Cluster expansion of a lattice gas on the simple cubic lattice: how to share the energy among clusters

The infinite simple cubic lattice consists of the integer points (x, y, z), with metric R² = x² + y² + z². Each site has an occupation n = 0 or 1, and H = Σ V nᵢnⱼ + Σ W nᵢnⱼnₖ − Σ μ nᵢ, counting each pair once, with couplings labelled by symmetry class. W₁ acts on every image of the right triangle (0,0,0), (1,0,0), (0,1,0) (12 per site). W₂ acts on every image of the straight row (0,0,0), (1,0,0), (2,0,0) (3 per site).

class | R² | example | pairs per site
1 | 1 | (0,0,0) to (1,0,0) | 3
3 | 3 | (0,0,0) to (1,1,1) | 4

Bound the ground-state energy per site, E₀, for (V₁, V₃, W₁, W₂, μ) = (−20, 7, 6, 3, 50), (4, 1, 1, 1, 54) and (12, −5, 4, −2, 85).

With spatial averages θ = ⟨n⟩, P = ⟨nᵢnⱼ⟩ and T = ⟨nᵢnⱼnₖ⟩, the energy per site is E = 3V₁P₁ + 4V₃P₃ + 12W₁T₁ + 3W₂T₂ − μθ. If a cluster's energy ε averages to E over its symmetry images, then E₀ ≥ min ε. Equal shares divide each coefficient by the number of such terms in the cluster. Optimized shares, from a linear program, move weight between terms that are congruent under the lattice's symmetries. Consistent marginals also allow differences of congruent products that are not in H, which average to zero too. Every bound is checked exactly on all states. The clusters need not be nested, and a site's letter also stands for its value.

sites | cluster | terms in θ, P₁, P₃, T₁, T₂ | states up to symmetry
6 | a (1,0,−1), b (0,−1,0), c (0,0,0), d (1,0,0), e (0,1,0), f (1,0,1) | 6, 5, 4, 4, 2 | 21
10 | a (0,0,−1), b (1,0,−1), c (0,−1,0), d (1,−1,0), e (0,0,0), f (1,0,0), g (0,1,0), k (1,1,0), l (0,0,1), m (1,0,1) | 10, 13, 8, 24, 4 | 123
12 | a (0,0,0), b (1,0,0), c (2,0,0), d (0,1,0), e (1,1,0), f (2,1,0), g (0,0,1), k (1,0,1), l (2,0,1), m (0,1,1), o (1,1,1), p (2,1,1) | 12, 20, 8, 44, 4 | 378
13 | a (−1,0,−1), b (0,0,−1), c (0,1,−1), d (−1,−1,0), e (0,−1,0), f (−1,0,0), g (0,0,0), k (1,0,0), l (0,1,0), m (1,1,0), o (0,−1,1), p (0,0,1), r (1,0,1) | 13, 18, 12, 36, 3 | 828

The 6-site cluster can be checked by hand. The table below lists its states up to symmetry, with their sums of the terms in θ, P₁, P₃, T₁, T₂, and their energies.
For (−20, 7, 6, 3, 50), equal shares for (θ, P₁, P₃, T₁, T₂) are (−25/3, −12, 7, 18, 9/2), which gives ε₁ ≥ −89/2. Adding −(17/3)(a + b + e + f) + (34/3)(c + d) + (61/10)(ad + bc + ce + df) − (122/5)cd, which averages to 0, gives ε₁′ ≥ −323/10.
For (4, 1, 1, 1, 54), equal shares are (−9, 12/5, 1, 3, 3/2), which gives ε₂ ≥ −347/10. Adding (31/10)(a + b + e + f) − (31/5)(c + d), which averages to 0, gives ε₂′ ≥ −57/2.
For (12, −5, 4, −2, 85), equal shares are (−85/6, 36/5, −5, 12, −3), which gives ε₃ ≥ −2383/30. Adding (583/60)(a + b + e + f) − (583/30)(c + d), which averages to 0, gives ε₃′ ≥ −60.

abcdef | sums of its terms | 6ε₁ | 10ε₁′ | 10ε₂ | 10ε₂′ | 30ε₃ | 20ε₃′
000000 | 0, 0, 0, 0, 0 | 0 | 0 | 0 | 0 | 0 | 0
000001 | 1, 0, 0, 0, 0 | −50 | −140 | −90 | −59 | −425 | −89
000011 | 2, 0, 1, 0, 0 | −58 | −210 | −170 | −108 | −1000 | −278
000100 | 1, 0, 0, 0, 0 | −50 | 30 | −90 | −152 | −425 | −672
000101 | 2, 1, 0, 0, 0 | −172 | −169 | −156 | −187 | −634 | −617
000110 | 2, 0, 0, 0, 0 | −100 | −110 | −180 | −211 | −850 | −761
000111 | 3, 1, 1, 0, 0 | −180 | −239 | −236 | −236 | −1209 | −806
001100 | 2, 1, 0, 0, 0 | −172 | −304 | −156 | −280 | −634 | −1200
001101 | 3, 2, 0, 1, 0 | −186 | −323 | −192 | −285 | −483 | −905
001111 | 4, 3, 1, 2, 0 | −158 | −272 | −218 | −280 | −482 | −710
010010 | 2, 0, 0, 0, 0 | −100 | −280 | −180 | −118 | −850 | −178
010011 | 3, 0, 2, 0, 0 | −66 | −280 | −250 | −157 | −1575 | −467
010110 | 3, 0, 0, 0, 0 | −150 | −250 | −270 | −270 | −1275 | −850
010111 | 4, 1, 2, 0, 0 | −188 | −309 | −316 | −285 | −1784 | −995
011010 | 3, 2, 0, 0, 1 | −267 | −323 | −207 | −207 | −933 | −622
011011 | 4, 2, 2, 0, 1 | −233 | −323 | −277 | −246 | −1658 | −911
011110 | 4, 3, 0, 2, 1 | −173 | −297 | −213 | −275 | −422 | −670
011111 | 5, 4, 2, 3, 1 | −103 | −176 | −229 | −260 | −571 | −575
110011 | 4, 0, 4, 0, 0 | −32 | −280 | −320 | −196 | −2300 | −756
110111 | 5, 2, 4, 0, 1 | −199 | −323 | −347 | −285 | −2383 | −1200
111111 | 6, 5, 4, 4, 2 | −6 | −10 | −230 | −230 | −810 | −540

For (−20, 7, 6, 3, 50), take particles only where z ≡ 0 mod 2 (2-site cell, space group P4/mmm). Its moments (θ, P₁, P₃, T₁, T₂) are (1/2, 1/3, 0, 1/6, 1/3), so E₀ ≤ −30. The table gives a lowest state of each cluster under equal shares, and its lower bounds. Gaps, in brackets, are relative to the ordering energy (a uniformly random configuration’s energy minus this one’s), −183/8 + 30 = 57/8. An entry “same” repeats the bound to its left.

sites | lowest state | equal | optimized | marginals
6 | 011010 | −89/2 (204%) | −323/10 (32%) | same
10 | 0011011100 | −1831/52 (73%) | −152/5 (5.6%) | −30
12 | 101101101101 | −1460/33 (200%) | −30 | same
13 | 0111110110011 | −450/13 (65%) | −152/5 (5.6%) | −30

So E₀ = −30. On 6 sites equal shares pick 011010, which, averaged over the cluster's symmetries, gives ⟨cd⟩ = 0 but ⟨ad⟩ = 1/2, although these are congruent. On 10 sites optimized shares still allow 0011111100 (2/5), 0101010101 (2/5) and 1111001111 (1/5), which give ⟨ade⟩ = 0 but ⟨abc⟩ = 1/5.

For (4, 1, 1, 1, 54), take vacancies only where x + y − z ≡ 0 mod 3 (3-site cell, space group P-3m1). Its moments are (2/3, 1/3, 5/12, 1/6, 0), so E₀ ≤ −85/3. Gaps, in brackets, are relative to the ordering energy, −169/8 + 85/3 = 173/24. Consistent marginals gain nothing over optimized shares on these clusters.

sites | lowest state | equal | optimized
6 | 110111 | −347/10 (88%) | −57/2 (2.3%)
10 | 1111001111 | −2308/65 (99.5%) | −85/3
12 | 101111111101 | −3293/110 (22%) | −85/3
13 | 1111110111111 | −440/13 (76%) | −85/3

So E₀ = −85/3. On 6 sites equal shares pick 110111, which gives ⟨c⟩ = 1/2 but ⟨a⟩ = 1.

For (12, −5, 4, −2, 85), take vacancies only at (0,0,0), with periods (1,1,1), (1,−1,1), (−1,1,1) (4-site cell, space group Im-3m). Its moments are (3/4, 1/2, 3/4, 1/4, 1/2), so E₀ ≤ −207/4. Gaps, in brackets, are relative to the ordering energy, −133/4 + 207/4 = 37/2. Consistent marginals gain nothing over optimized shares on these clusters.

sites | lowest state | equal | optimized
6 | 110111 | −2383/30 (150%) | −60 (45%)
10 | 1111001111 | −1000/13 (136%) | −207/4
12 | 010111111101 | −207/4 | same
13 | 1111110111111 | −760/13 (36%) | −207/4

So E₀ = −207/4.

The linear programs for the two largest clusters took 0.2 s on 12 sites and 0.4 s on 13 sites.